Raising a lower bound with T1 and T2 operators, a few at a time: 5 electrons in 6 orbitals of MnH₄²⁻ with its Mn–H5 bond stretched to 2.20 Å

MnH₄²⁻, tetrahedral at the metal, with its Mn–H5 bond stretched from 1.67 to 2.20 Å. Bond lengths in Å: Mn–H3 1.67. We keep 5 electrons in 6 localized ROHF/def2-SVP orbitals of the doublet, and freeze the other 26. Filled in the mean field: 1 = d(Mn), 2 = σ(Mn–H3). Half filled: 3 = d′(Mn). Empty: 4 = d′′(Mn), 5 = d′′′(Mn), 6 = s(Mn).

Let a_p and b_p remove an up and a down electron from orbital p, and E_pq = a_p†a_q + b_p†b_q. Then H = Σ h_pq E_pq + ½ Σ (pq|rs) (E_pq E_rs − δ_qr E_ps) is defined by these rounded integrals, with h_pq = h_qp and (pq|rs) = (qp|rs) = (rs|pq). Any others are set to zero. That can drop small repulsion integrals. With that and the rounding, this H is only a model of the active space. Energies are in millihartree.
h11 = −2278, h22 = −1489, h33 = −2176, h44 = −2027, h55 = −2148, h66 = −804, h12 = −3, h14 = 7, h15 = 8, h16 = −19, h24 = −42, h25 = 219, h26 = 15, h45 = 5, h46 = −436, h56 = 135
(11|11) = 842, (11|22) = 325, (11|33) = 767, (11|44) = 732, (11|55) = 772, (11|66) = 377, (22|22) = 532, (22|33) = 315, (22|44) = 306, (22|55) = 331, (22|66) = 287, (33|33) = 799, (33|44) = 711, (33|55) = 748, (33|66) = 371, (44|44) = 736, (44|55) = 708, (44|66) = 368, (55|55) = 813, (55|66) = 374, (66|66) = 304
(12|12) = 5, (13|13) = 26, (14|14) = 27, (15|15) = 27, (16|16) = 7, (23|23) = 4, (24|24) = 4, (25|25) = 23, (26|26) = 36, (34|34) = 26, (35|35) = 29, (36|36) = 10, (45|45) = 31, (46|46) = 46, (56|56) = 14
(11|12) = 4, (11|15) = 3, (11|16) = 8, (11|24) = 6, (11|25) = −85, (11|26) = 23, (11|45) = −7, (11|46) = 138, (11|56) = −36, (22|12) = −2, (22|14) = 5, (22|15) = 2, (22|16) = 5, (22|24) = 23, (22|25) = 23, (22|26) = −79, (22|45) = 4, (22|46) = 14, (22|56) = −28, (33|12) = 6, (33|14) = −13, (33|15) = −10, (33|16) = 3, (33|24) = 5, (33|25) = −80, (33|26) = 23, (33|45) = 12, (33|46) = 133, (33|56) = −25, (44|15) = 9, (44|16) = 4, (44|24) = 2, (44|25) = −74, (44|26) = 20, (44|45) = 7, (44|46) = 135, (44|56) = −24, (55|12) = 2, (55|14) = 7, (55|15) = 2, (55|16) = 8, (55|24) = 6, (55|25) = −90, (55|26) = 18, (55|45) = 10, (55|46) = 131, (55|56) = −34, (66|24) = 6, (66|25) = −16, (66|26) = −7, (66|46) = 31, (66|56) = −7
(12|14) = −3, (12|15) = −5, (12|16) = 2, (13|34) = 6, (13|35) = 6, (13|36) = 3, (14|15) = 9, (14|16) = 6, (14|25) = −2, (14|45) = −3, (14|56) = −3, (15|45) = −4, (15|46) = 2, (16|45) = −2, (23|34) = 2, (23|35) = −3, (23|36) = 4, (24|25) = 3, (24|26) = −8, (24|45) = −4, (24|46) = 2, (24|56) = −4, (25|26) = −18, (25|46) = −21, (25|56) = 3, (26|45) = −3, (26|46) = 9, (26|56) = 8, (34|36) = 8, (45|46) = 2, (45|56) = 8, (46|56) = −7

E₀ is the lowest energy of this finite-basis H for 5 electrons with total spin 1/2. ⟨H⟩ is linear in the moments γ_pq = ⟨E_pq⟩ and Γ(pq|rs) = ⟨E_pq E_rs⟩ − δ_qr γ_ps, the spin-free one- and two-electron reduced density matrices (RDMs). As H is real, we can take the state to be real, with γ_pq = γ_qp and Γ(pq|rs) = Γ(rs|pq) = Γ(qp|sr). Minimizing ⟨H⟩ over all values of the moments that meet a chosen set of necessary conditions is a semidefinite program, and gives a lower bound (the variational 2-RDM method, or bootstrap).

Our operators are the excitations E_pq, the triplet excitations M_pq = √6 b_p†a_q, the singlet pairs S_pq = b_q a_p + b_p a_q, the triplet pairs T_pq = √6 a_q a_p, the hole pairs S† and T†, and c_p = √2 a_p and c†. The square roots only clear fractions. Averaging a state over all directions of its spin leaves γ and Γ unchanged, so we always do so, for trial states too. Then γ and Γ determine the averages of our operators' products, through ⟨a_p†a_q⟩ = γ_pq/2, ⟨a_p†b_r†b_s a_q⟩ = [2Γ(pq|rs) + Γ(ps|rq)]/6 and ⟨a_p†a_r†a_s a_q⟩ = [Γ(pq|rs) − Γ(ps|rq)]/6, and the same with a and b exchanged.

The N-representability conditions that we impose are:
- Sum rules, two for the number of electrons and one for the total spin: Σ γ_pp = 5, Σ_r Γ(pq|rr) = 4γ_pq and Σ Γ(pq|qp) = −4.
- The square O†O has ⟨O†O⟩ ≥ 0 for every real combination O of the operators in a chosen basis, so that their moment matrix ⟨A†B⟩ is positive semidefinite. It has a block for each type of operator, and the constant 1 counts as type E. Complete blocks give the P (S, T), Q (S†, T†) and G (E, M) conditions.

For a cubic operator O, the three-body terms cancel in the anticommutator {O†, O} = O†O + OO†, which we take as its square. So ⟨{O†, O}⟩ ≥ 0 is one more condition on the same moments (Erdahl). Cubic operators in the basis get blocks of their own, with entries ⟨{A†, B}⟩. The blocks Ec and Ma hold the products E_pq c_r (spin 1/2) and M_pq a_r (spin 3/2), and if complete they give the T2 condition. Sc and Ta hold S_pq c_r (spin 1/2) and T_pq a_r (spin 3/2), and give T1. Not all are independent, as S_pq c_r + S_qr c_p + S_rp c_q = 0. As in the T2′ condition, block Ec can also take linear operators L′ and L″, through ⟨(O + L′)†(O + L′) + (O + L″)(O + L″)†⟩ ≥ 0. We still write this as ⟨{O†, O}⟩, counting L′ and L″ among O's terms and marking them, as in c1′ and c1″.

This H is small enough to diagonalize, so we do that first. To make a trial state, we take the main kets of the exact lowest state, and optimize and round their amplitudes. This trial state, which we don't normalize, gives an upper bound. In its kets, pq creates the singlet pair a_p†b_q† + a_q†b_p†, pp creates a_p†b_p†, and a lone p creates a_p†.
ψ = 500|11 22 3⟩ − 87|22 44 3⟩ + 69|22 34 1⟩ − 62|22 55 3⟩ + 34|14 22 3⟩ + 28|22 35 1⟩ − 24|22 46 3⟩ − 13|11 66 3⟩ − 10|13 22 6⟩ + 8|22 36 1⟩ + 8|22 56 3⟩ − 8|22 66 3⟩ − 7|11 55 3⟩ + 7|11 56 3⟩ − 7|22 34 5⟩ + 6|22 45 3⟩ − 5|15 22 3⟩ − 4|11 23 6⟩ − 3|11 23 4⟩ + 3|11 23 5⟩ + 3|11 46 3⟩ + 2|14 25 3⟩ + 2|22 35 6⟩ + 2|25 44 3⟩ + 2|44 55 3⟩ − 2|44 56 3⟩ + 2|44 66 3⟩ − |11 45 3⟩ + |13 66 4⟩ − |34 55 1⟩ + |34 56 1⟩ − |35 66 1⟩ + |55 66 3⟩
Its energy is U ≈ −4924.365, and its correlation energy, counted from its first ket, is 12.4. The orbitals hold 1.87, 2.00, 1.00, 0.09, 0.04 and 0.01 electrons, each rounded separately. By the gap we mean U minus the lower bound, and by a gain or loss a rise or fall of the lower bound. We also use E₀ to judge our progress and decide when to stop.

We start with every linear and quadratic operator in the basis. The bound is then −4928.28.

At each step we look for single operators or small groups that would rule out the current minimizer, and shortlist them, mainly by cheap estimates that use ψ. We try each candidate by solving again, and keep the one that raises the bound most per operator. Those that we show or work through are picked afterwards: the winner, and a sample that favours large gains and violations. Choices are made before rounding, and ties or very near ties are broken arbitrarily. Gains, losses and computed bounds follow from the rounded gaps, so a very small gain or loss shows as zero. Moments, matrix entries, weights and other diagnostics are each rounded from unrounded values, so they can disagree in the last digits, or show as zero when small. Numbers are computed in floating point unless they are called proved. Proved bounds are rounded outwards, and the windows between them come from the printed numbers, as do percentages. By the minimizer we mean the optimal moments, taken near their analytic centre if they aren't unique.

Step 1. The gap is 3.91. We try 29 candidates, and show 4.
Gains from some candidates: E13c3, E33c1, E53c3 and c1′ → 0.32; S11c5, S33c1, S33c5 and S44c5 → 0.45; S11c5, S33c5 and S44c5 → 0.26; T23a4 and T23a6 → 0.05.
A larger group can help where its members can't. So when progress is slow, we may also add many of a block's operators at once, and repeatedly drop those that the certificate needs least. Of the groups along the way that are small enough for one step (never over 14) and keep over 15% of the gain that the pruning starts with, we take the one that gains most per operator. Blocks that are hardly violated or lack fewer than four operators are left out. A dash means that the operators added gain too little to be worth pruning, or that pruning left no such group. In blocks Ec, Ma and Sc the pruning starts from only 64 of the missing operators.
block | lowest eigenvalue if complete | missing operators | gain from all | group left by pruning | its gain | per operator
Ec | −0.25 | 228 | 3.54 | E11c4, E13c3, E14c1, E14c4, E33c1, E34c3, E44c1, E53c3, E55c1, c1′ | 0.90 | 0.090
Ma | −0.16 | 90 | 1.29 | M11a3, M12a4, M12a6, M13a4, M13a5, M22a3, M31a4, M31a5, M32a4, M32a6 | 0.40 | 0.040
Sc | −0.31 | 90 | 2.08 | S11c5, S15c4, S33c1, S33c5, S44c5, S45c1 | 0.72 | 0.12
Ta | −0.014 | 20 | 0.31 | T24a5, T25a6 | 0.12 | 0.060
We keep S11c5, S15c4, S33c1, S33c5, S44c5 and S45c1.

The dual solution is a certificate: it writes ⟨H⟩ as the bound plus nonnegative terms, such as weighted squares. A term's slack is its value in ψ, so the slacks add up to the gap and show where the bound, or ψ, falls short. In a tight certificate, an operator's square can therefore have a large weight only if the operator nearly annihilates ψ. A certificate's split into squares isn't unique, so squares that we quote in different places can come from different splits.

Step 2. The gap is 3.19. We try 30 candidates, and show 7.
Terms with most slack, taking at most one from each block: the square of E66 + 0.94 E22 + 0.92 E11 − 3.66 + … with weight 15 has 0.42; the square of M15 + 0.92 M26 + 0.89 M14 + 0.82 M24 + … with weight 3.6 has 0.27; the square of S34 − 0.76 S35 + 0.38 S36 + 0.14 S13 + … with weight 5.4 has 0.26.
Gains from some candidates: M11a4, M11a5 and M31a3 → 0.06; M22a3 → 0.07; S46c1 → 0.02; S46c5 → 0.14; S55c4 → 0.05; T23a4 and T23a6 → 0.07; T24a5 and T25a6 → 0.15.
We again add many operators at once and prune them. In blocks Ec, Ma and Sc the pruning starts from only 64 of the missing operators.
block | lowest eigenvalue if complete | missing operators | gain from all | group left by pruning | its gain | per operator
Ec | −0.11 | 228 | 2.82 | – | – | –
Ma | −0.10 | 90 | 1.05 | M11a2, M11a4, M11a5, M12a4, M12a6, M22a3, M22a5, M31a3, M32a4, M32a6, M42a4, M42a6, M51a2 | 0.35 | 0.027
Sc | −0.12 | 84 | 1.36 | S34c1, S46c5 | 0.14 | 0.070
Ta | −0.015 | 20 | 0.34 | – | – | –
We keep S46c5, which takes three electrons from d′′(Mn), d′′′(Mn) and s(Mn).

If a square averages to −v at the minimizer, forcing it up to zero should raise the bound by about kv²/2, where k is its stiffness. A new operator often gains more than that, since it allows other squares too. One extra solve gives the stiffness of every square: 1/k = gᵀ(∇²Φ)⁻¹g, where g is the gradient of that average with respect to the independent moments, and Φ = −μ Σ log det is the interior-point solver's barrier, summed over the blocks and scalar inequalities, at the central path's point with μ = gap/200.

Step 3. The gap is 3.05. We try 48 candidates, and show 13.
(a) The minimizer has γ11 = 1.80 (1.87 in ψ) and Γ(11|44) = 0.12 (0.03 in ψ). For A = M11a4, B = M51a4 and C = M31a3,
⟨{A†, A}⟩ = 3γ11 − 3Γ(11|11) − Γ(11|44) − 2Γ(14|41) = 0.052
⟨{A†, B}⟩ = 3γ15 − 3Γ(11|15) − Γ(14|45) − 2Γ(15|44) = 0.10, ⟨{B†, B}⟩ = 3γ55 + Γ(11|44) − 2Γ(11|55) − Γ(14|41) − Γ(15|51) − 2Γ(44|55) − Γ(45|54) = 0.30
⟨{A†, C}⟩ = −2Γ(13|34) − Γ(14|33) = 0.42, ⟨{B†, C}⟩ = −Γ(33|45) − 2Γ(34|53) = −0.08, ⟨{C†, C}⟩ = 3γ33 − Γ(11|33) − 2Γ(13|31) − 3Γ(33|33) = 2.61
So O = A − 0.3B − 0.2C has ⟨{O†, O}⟩ = −0.054, against 0.067 in ψ.
Adding M11a4, M31a3 and M51a4 would give the enlarged matrix the lowest eigenvalue −0.049, whose eigenvector's square has stiffness 27, which suggests a gain of 0.03. They gain 0.04, though none of them helps alone.
(b) The minimizer has γ55 = 0.10 (0.04 in ψ). For A = T25a6 and B = T24a5,
⟨{A†, A}⟩ = 6 − 3γ22 − 3γ55 − 3γ66 + Γ(22|55) + Γ(22|66) − Γ(25|52) − Γ(26|62) + Γ(55|66) − Γ(56|65) = 0.002
⟨{A†, B}⟩ = 3γ46 − Γ(22|46) + Γ(24|62) + Γ(45|56) − Γ(46|55) = −0.036, ⟨{B†, B}⟩ = 6 − 3γ22 − 3γ44 − 3γ55 + Γ(22|44) + Γ(22|55) − Γ(24|42) − Γ(25|52) + Γ(44|55) − Γ(45|54) = 0.13
So O = A + 0.3B has ⟨{O†, O}⟩ = −0.0079, against 0.00067 in ψ.
Adding T24a5 and T25a6 would give eigenvalue −0.0075 and stiffness 3700, so we expect 0.10. They gain 0.14, though neither helps alone.
Gains from other candidates: M11a4, M11a5 and M31a3 → 0.08; M22a3 → 0.07; M22a5 → 0.01; S14c2 → 0.01; S34c1, S35c1 and S44c3 → 0.07; S55c1 and S55c4 → 0.08; S55c4 → 0.05; S56c1 → 0.02; T12a6 and T24a6 → 0.01; T24a6 → 0.00; T24a6 and T25a6 → 0.02.
We keep T24a5 and T25a6. Since T24a5 takes an electron from the nearly empty d′′′(Mn), and its adjoint puts an electron into the nearly full σ(Mn–H3), both nearly annihilate ψ, and its square averages to only 0.0061 there. The new certificate has T24a5 in the square of T25a6 + 0.26 T24a5, with weight 37.

Step 4. The gap is 2.907. We try 43 candidates, and show 10.
The minimizer has Γ(22|33) = 1.81 (2.00 in ψ) and Γ(23|32) = −0.90 (−1.00 in ψ; coefficient 4 in ⟨H⟩). For A = T23a6 and B = T23a4,
⟨{A†, A}⟩ = 6 − 3γ22 − 3γ33 − 3γ66 + Γ(22|33) + Γ(22|66) − Γ(23|32) − Γ(26|62) + Γ(33|66) − Γ(36|63) = 0.006
⟨{A†, B}⟩ = −3γ46 + Γ(22|46) − Γ(24|62) + Γ(33|46) − Γ(34|63) = 0.044, ⟨{B†, B}⟩ = 6 − 3γ22 − 3γ33 − 3γ44 + Γ(22|33) + Γ(22|44) − Γ(23|32) − Γ(24|42) + Γ(33|44) − Γ(34|43) = 0.10
So O = A − 0.4B has ⟨{O†, O}⟩ = −0.013, against 0.0033 in ψ.
Adding T23a4 and T23a6 would give eigenvalue −0.011 and stiffness 1900, so we expect 0.11. They gain 0.077, though neither helps alone.
Other candidates:
add | lowest eigenvector of the enlarged matrix | eigenvalue −v | eigenvector's square in ψ | k | kv²/2 | gain
M11a4, M11a5, M31a3 | 0.7 M11a4 + 0.7 M11a5 − 0.2 M31a3 | −0.073 | 0.060 | 32 | 0.085 | 0.070
M22a3 | M22a3 | −0.012 | 0.0003 | 1300 | 0.094 | 0.079
S26c1 | 0.7 S11c5 + 0.4 S33c5 − 0.3 S26c1 − 0.3 S33c1 + … | −0.0014 | 0.010 | 1400 | 0.001 | 0.007
S34c1, S35c1, S44c3 | 0.8 S34c1 − 0.6 S35c1 + 0.1 S44c3 | −0.032 | 0.044 | 93 | 0.048 | 0.053
S44c1 | 0.7 S11c5 − 0.4 S45c1 + 0.3 S33c5 + 0.3 S44c1 + … | −0.015 | 0.024 | 130 | 0.015 | 0.045
S46c1 | 0.7 S11c5 + 0.4 S33c5 − 0.4 S45c1 + 0.1 S46c1 + … | −0.0021 | 0.012 | 1400 | 0.003 | 0.010
S55c4 | 0.7 S11c5 + 0.4 S33c5 − 0.4 S15c4 + 0.04 S55c4 + … | −0.0095 | 0.010 | 790 | 0.036 | 0.049
S55c6 | 0.7 S11c5 + 0.4 S33c5 − 0.4 S45c1 + 0.014 S55c6 + … | −0.0015 | 0.010 | 2000 | 0.002 | 0.008
S66c5 | 0.7 S11c5 + 0.4 S33c5 − 0.4 S45c1 + 0.015 S66c5 + … | −0.0017 | 0.010 | 1900 | 0.003 | 0.010
We keep M22a3, which takes two electrons from σ(Mn–H3) and d′(Mn) and puts one into σ(Mn–H3).

Step 5. The gap is 2.828. We try 48 candidates, and show 4.
Slack in each block or other part of the certificate, leaving out any that rounds to zero: E 1.03, M 0.69, S 0.53, S† 0.11, T 0.37, Ma 0.01, Sc 0.07, Ta 0.02.
Gains from some candidates: M11a4, M31a3 and M51a4 → 0.045; S34c1, S35c1 and S55c3 → 0.019; S44c1 → 0.048; S55c4 → 0.049.
We again add many operators at once and prune them. In blocks Ec, Ma and Sc the pruning starts from only 64 of the missing operators.
block | lowest eigenvalue if complete | missing operators | gain from all | group left by pruning | its gain | per operator
Ec | −0.11 | 228 | 2.535 | E11c4, E13c3, E14c1, E14c4, E22c6, E33c1, E34c3, E44c1, E54c1, E55c1, E55c4, c1′, c6″ | 0.243 | 0.019
Ma | −0.11 | 89 | 0.871 | M11a4, M11a5, M12a4, M12a6, M31a3, M32a4, M32a6, M42a4, M42a6 | 0.150 | 0.017
Sc | −0.11 | 83 | 1.103 | S34c1, S35c1, S36c1, S44c1, S44c3, S55c3 | 0.244 | 0.041
Ta | −0.0066 | 18 | 0.120 | – | – | –
We keep S55c4, which takes three electrons from d′′(Mn) and d′′′(Mn).

Step 6. The gap is 2.779. We try 48 candidates, and show 9.
The minimizer has γ44 = 0.17 (0.09 in ψ). For A = S44c1, B = S55c1, C = S15c4 and D = S11c5,
⟨{A†, A}⟩ = 8 − 4γ11 − 8γ44 + 4Γ(11|44) + 4Γ(44|44) = 0.1426
⟨{A†, B}⟩ = 4Γ(45|45) = 0.1942, ⟨{B†, B}⟩ = 8 − 4γ11 − 8γ55 + 4Γ(11|55) + 4Γ(55|55) = 0.317
⟨{A†, C}⟩ = 2γ45 − 2Γ(11|45) − 2Γ(14|51) − 2Γ(44|45) = −0.048, ⟨{B†, C}⟩ = 2γ45 + 2Γ(14|51) − 2Γ(45|55) = 0.017, ⟨{C†, C}⟩ = 4 − 2γ11 − 2γ44 − 2γ55 + Γ(11|44) + 2Γ(11|55) + 2Γ(15|51) + Γ(44|55) = 0.133
⟨{A†, D}⟩ = −4Γ(14|54) = −0.097, ⟨{B†, D}⟩ = 4γ15 − 4Γ(11|15) − 4Γ(15|55) = −0.020, ⟨{C†, D}⟩ = 2γ14 − 2Γ(11|14) + 2Γ(15|54) = 0.029, ⟨{D†, D}⟩ = 8 − 8γ11 − 4γ55 + 4Γ(11|11) + 4Γ(11|55) = 0.46
So O = A − 0.6B + 0.4C + 0.2D has ⟨{O†, O}⟩ = −0.013, against 0.11 in ψ.
Adding S44c1 and S55c1 would give eigenvalue −0.023 and stiffness 32, so we expect 0.008. They gain 0.045, and separately they gain 0.042 and 0.021.
Other candidates:
add | eigenvector | −v | in ψ | k | kv²/2 | gain
M11a4, M11a5, M31a3 | 0.7 M11a4 + 0.7 M11a5 − 0.2 M31a3 | −0.078 | 0.061 | 31 | 0.094 | 0.071
M11a4, M31a3, M51a4 | 0.9 M11a4 − 0.3 M51a4 − 0.2 M31a3 | −0.049 | 0.055 | 31 | 0.037 | 0.039
S26c1 | 0.6 S11c5 − 0.4 S26c1 + 0.4 S33c5 − 0.4 S33c1 + … | −0.0018 | 0.0077 | 1300 | 0.002 | 0.009
S34c1, S35c1, S55c3 | 0.8 S35c1 − 0.6 S34c1 + 0.08 S55c3 | −0.013 | 0.067 | 87 | 0.007 | 0.009
S44c1 | 0.7 S11c5 − 0.4 S45c1 + 0.3 S33c5 + 0.3 S44c1 + … | −0.014 | 0.022 | 140 | 0.014 | 0.042
S44c1, S46c1 | 0.7 S11c5 + 0.4 S44c1 − 0.4 S45c1 + 0.3 S33c5 + … | −0.024 | 0.031 | 84 | 0.024 | 0.066
S44c1, S46c1, S55c1 | 0.7 S44c1 + 0.4 S11c5 − 0.4 S55c1 + 0.3 S46c1 + … | −0.049 | 0.043 | 33 | 0.040 | 0.088
T24a6 | T24a6 + 0.06 T24a5 − 0.05 T25a6 | −0.0042 | 0.0033 | 1000 | 0.009 | 0.006
We keep S44c1, which takes three electrons from d(Mn) and d′′(Mn). Since S44c1 takes an electron from the nearly empty d′′(Mn), and its adjoint puts an electron into the nearly full d(Mn), both nearly annihilate ψ, and its square averages to only 0.15 there. The new certificate has S44c1 in the square of S11c5 + 0.54 S33c5 − 0.53 S15c4 + 0.24 S44c1 + …, with weight 2.9, and its cross terms with S44c1 supply −5.6 of the coefficient −6 of Γ(14|54) in ⟨H⟩.

Step 7. The gap is 2.737. We try 48 candidates, and show 7.
Gains from some candidates: E11c4, E14c1 and E54c1 → 0.004; M11a3, M13a4 and M13a5 → 0.010; M11a4, M11a5 and M31a3 → 0.094; M11a4, M11a5, M31a3 and M51a4 → 0.113; S34c1, S35c1, S36c1, S44c3 and S55c3 → 0.169; S34c1, S35c1, S44c3 and S55c3 → 0.111; S46c1 → 0.024.
We again add many operators at once and prune them. In blocks Ec, Ma and Sc the pruning starts from only 64 of the missing operators.
block | lowest eigenvalue if complete | missing operators | gain from all | group left by pruning | its gain | per operator
Ec | −0.11 | 228 | 2.444 | E13c3, E14c5, E15c4, E22c5, E31c3, E33c1, E34c3, E35c3, E45c1, E51c1, E54c1, c1′, c4′, c5″ | 0.508 | 0.036
Ma | −0.11 | 89 | 0.855 | M11a2, M11a4, M11a5, M12a4, M12a6, M22a4, M31a3, M42a4, M42a5, M42a6, M51a2 | 0.230 | 0.021
Sc | −0.11 | 81 | 1.012 | S34c1, S35c1, S36c1, S44c3, S55c3 | 0.169 | 0.034
Ta | −0.0063 | 18 | 0.122 | T23a4, T23a6, T24a6 | 0.045 | 0.015
We keep E13c3, E14c5, E15c4, E22c5, E31c3, E33c1, E34c3, E35c3, E45c1, E51c1, E54c1, c1′, c4′ and c5″.

Step 8. The gap is 2.229. We try 30 candidates, and show 9.
Terms with most slack: the square of c5″ − 0.54 c4′ + 0.53 E45c1 − 0.52 E22c5 + … with weight 13 has 0.28; the square of S34 − 0.75 S35 + 0.42 S36 + 0.18 S13 + … with weight 5.3 has 0.25; the square of E14 − 0.92 E25 + 0.91 E11 − 2.64 + … with weight 8.3 has 0.21.
The minimizer has Γ(23|32) = −0.91 (−1.00 in ψ; coefficient 4 in ⟨H⟩). For A = M22a3 and B = M32a4,
⟨{A†, A}⟩ = 3γ22 − 3Γ(22|22) − Γ(22|33) − 2Γ(23|32) = 0
⟨{A†, B}⟩ = −3Γ(23|43) = 0.024, ⟨{B†, B}⟩ = 3γ33 − 2Γ(22|33) + Γ(22|44) − Γ(23|32) − Γ(24|42) − 2Γ(33|44) − Γ(34|43) = 0.38
So O = A − 0.06B has ⟨{O†, O}⟩ = −0.0015, against 0.00065 in ψ.
Adding M32a4 would give eigenvalue −0.0015 and stiffness 3900, so we expect 0.004. It gains 0.013.
Other candidates:
add | eigenvector | −v | in ψ | k | kv²/2 | gain
E11c1 | 0.6 c1′ − 0.5 E11c1 − 0.4 c5″ − 0.3 E45c1 + … | −0.010 | 0.013 | 490 | 0.025 | 0.107
E41c1 | 0.6 c5″ − 0.5 c4′ − 0.3 E22c5 − 0.06 E41c1 + … | −0.0044 | 0.0082 | 3200 | 0.031 | 0.071
E55c1 | 0.6 c5″ + 0.5 E45c1 − 0.3 E22c5 + 0.1 E55c1 + … | −0.0017 | 0.012 | 6900 | 0.010 | 0.030
E61c4 | 0.7 c5″ − 0.4 c4′ − 0.3 E22c5 + 0.1 E61c4 + … | −0.0018 | 0.0091 | 12000 | 0.019 | 0.037
M22a4 | M22a4 | −0.0051 | 0.0010 | 790 | 0.010 | 0.006
S16c5 | 0.6 S11c5 − 0.5 S45c1 − 0.4 S15c4 + 0.2 S16c5 + … | −0.0086 | 0.0086 | 720 | 0.027 | 0.033
S34c1, S35c1, S44c3 | 0.8 S34c1 − 0.5 S35c1 + 0.1 S44c3 | −0.030 | 0.043 | 71 | 0.032 | 0.033
T24a6 | T24a6 − 0.2 T25a6 + 0.03 T24a5 | −0.0051 | 0.0031 | 1100 | 0.014 | 0.012
We keep E11c1, which takes two electrons from d(Mn) and puts one into d(Mn).

Step 9. The gap is 2.122. We try 29 candidates, and show 9.
The minimizer has γ44 = 0.16 (0.09 in ψ). For A = T24a6,
⟨{A†, A}⟩ = 6 − 3γ22 − 3γ44 − 3γ66 + Γ(22|44) + Γ(22|66) − Γ(24|42) − Γ(26|62) + Γ(44|66) − Γ(46|64) = −0.0033
So O = A has ⟨{O†, O}⟩ = −0.0033, against 0.0028 in ψ.
Adding T24a6 would give eigenvalue −0.0044 and stiffness 1000, so we expect 0.010. It gains 0.009.
Other candidates:
add | eigenvector | −v | in ψ | k | kv²/2 | gain
E15c5, E55c1 | 0.5 c5″ + 0.4 E45c1 − 0.4 c1′ − 0.3 E22c5 + … | −0.0055 | 0.010 | 2600 | 0.039 | 0.088
E24c2 | 0.6 c5″ − 0.5 c1′ + 0.3 E45c1 + 0.05 E24c2 + … | −0.0025 | 0.0074 | 7600 | 0.024 | 0.058
E41c1 | 0.5 c5″ − 0.5 c4′ − 0.4 c1′ − 0.07 E41c1 + … | −0.0054 | 0.0079 | 2500 | 0.036 | 0.084
E65c4 | 0.6 c5″ − 0.4 c4′ − 0.4 c1′ − 0.1 E65c4 + … | −0.0011 | 0.0089 | 18000 | 0.011 | 0.025
M22a4 | M22a4 | −0.0041 | 0.0010 | 740 | 0.006 | 0.004
S16c5 | 0.7 S11c5 − 0.5 S45c1 − 0.4 S15c4 + 0.2 S16c5 + … | −0.0089 | 0.0081 | 730 | 0.029 | 0.038
S16c5, S46c1 | 0.7 S11c5 − 0.4 S45c1 − 0.3 S15c4 + 0.3 S33c5 + … | −0.015 | 0.013 | 760 | 0.086 | 0.071
S46c1 | 0.7 S11c5 − 0.4 S45c1 − 0.3 S15c4 + 0.2 S46c1 + … | −0.0072 | 0.016 | 690 | 0.018 | 0.031
We keep E41c1, which takes two electrons from d(Mn) and puts one into d′′(Mn).

At step 9 we also tried adding many operators at once and pruning them, but got no better small group. With 28 operators added, the bound is −4926.403 and the gap is 2.038. We stop here to keep the program small.

To judge what completing one block would gain, we can add up kv²/2 over the negative eigenvectors that it would have at the last minimizer:
block | lowest eigenvalue | Σ kv²/2 | gain
Ec | −0.082 | 2.0 | 1.745
Ma | −0.019 | 0.65 | 0.579
Sc | −0.084 | 0.36 | 0.734
Ta | −0.0075 | 0.075 | 0.125
Completing every cubic block would leave a gap of 0.231.

Call an orbital full if it holds over 1.5 electrons in ψ, empty if under 0.5, and otherwise half-full. This is what the bound loses when a whole class of operators is taken out of the basis, leaving aside the constant and any linear operators:
block | takes electrons from | puts them into | operators | loss
Ec | full, full | full | 1 | 0.120
Ec | half-full, half-full | full | 1 | 0.159
Ec | empty, empty | full | 2 | 0.337
Ec | empty, full | full | 1 | 0.637
Ec | full, half-full | half-full | 2 | 0.592
Ec | empty, half-full | half-full | 2 | 0.385
Ec | full, full | empty | 2 | 0.380
Ec | empty, full | empty | 2 | 0.551
Ma | full, half-full | full | 1 | 0.109
Sc | empty, full, full | – | 1 | 0.355
Sc | empty, empty, full | – | 3 | 0.328
Sc | full, half-full, half-full | – | 1 | 0.044
Sc | empty, half-full, half-full | – | 1 | 0.264
Sc | empty, empty, empty | – | 3 | 0.355
Ta | empty, empty, full | – | 2 | 0.180

The sum-of-squares certificate for the conditions that we chose, rounded to rational numbers and verified in exact arithmetic, proves E₀ ≥ −4926.403. These are some of its main squares:
weight | operator | slack
112 | E66 + 0.96 E22 + 0.52 E25 − 2.01 + … | 0.11
14 | S55 + 0.5 S33 + 0.46 S44 + 0.42 S46 + … | 0.04
14 | E15 + 0.76 E11 + 0.63 E44 − 1.39 + … | 0.17
5.3 | M15 + 0.69 M14 − 0.53 M45 + 0.52 M22 + … | 0.09
10 | c5″ − 0.71 c1′ − 0.69 c4′ + 0.59 E45c1 + … | 0.24
2.9 | S11c5 − 0.63 S45c1 − 0.51 S15c4 + 0.39 S33c5 + … | 0.07

With the trial state, we have proved −4926.403 ≤ E₀ ≤ −4924.364, a window of 2.039, or 16% of ψ's correlation energy. Our earlier diagonalization gave E₀ ≈ −4924.452, so the lower bound is off by 1.951 and the upper by 0.088.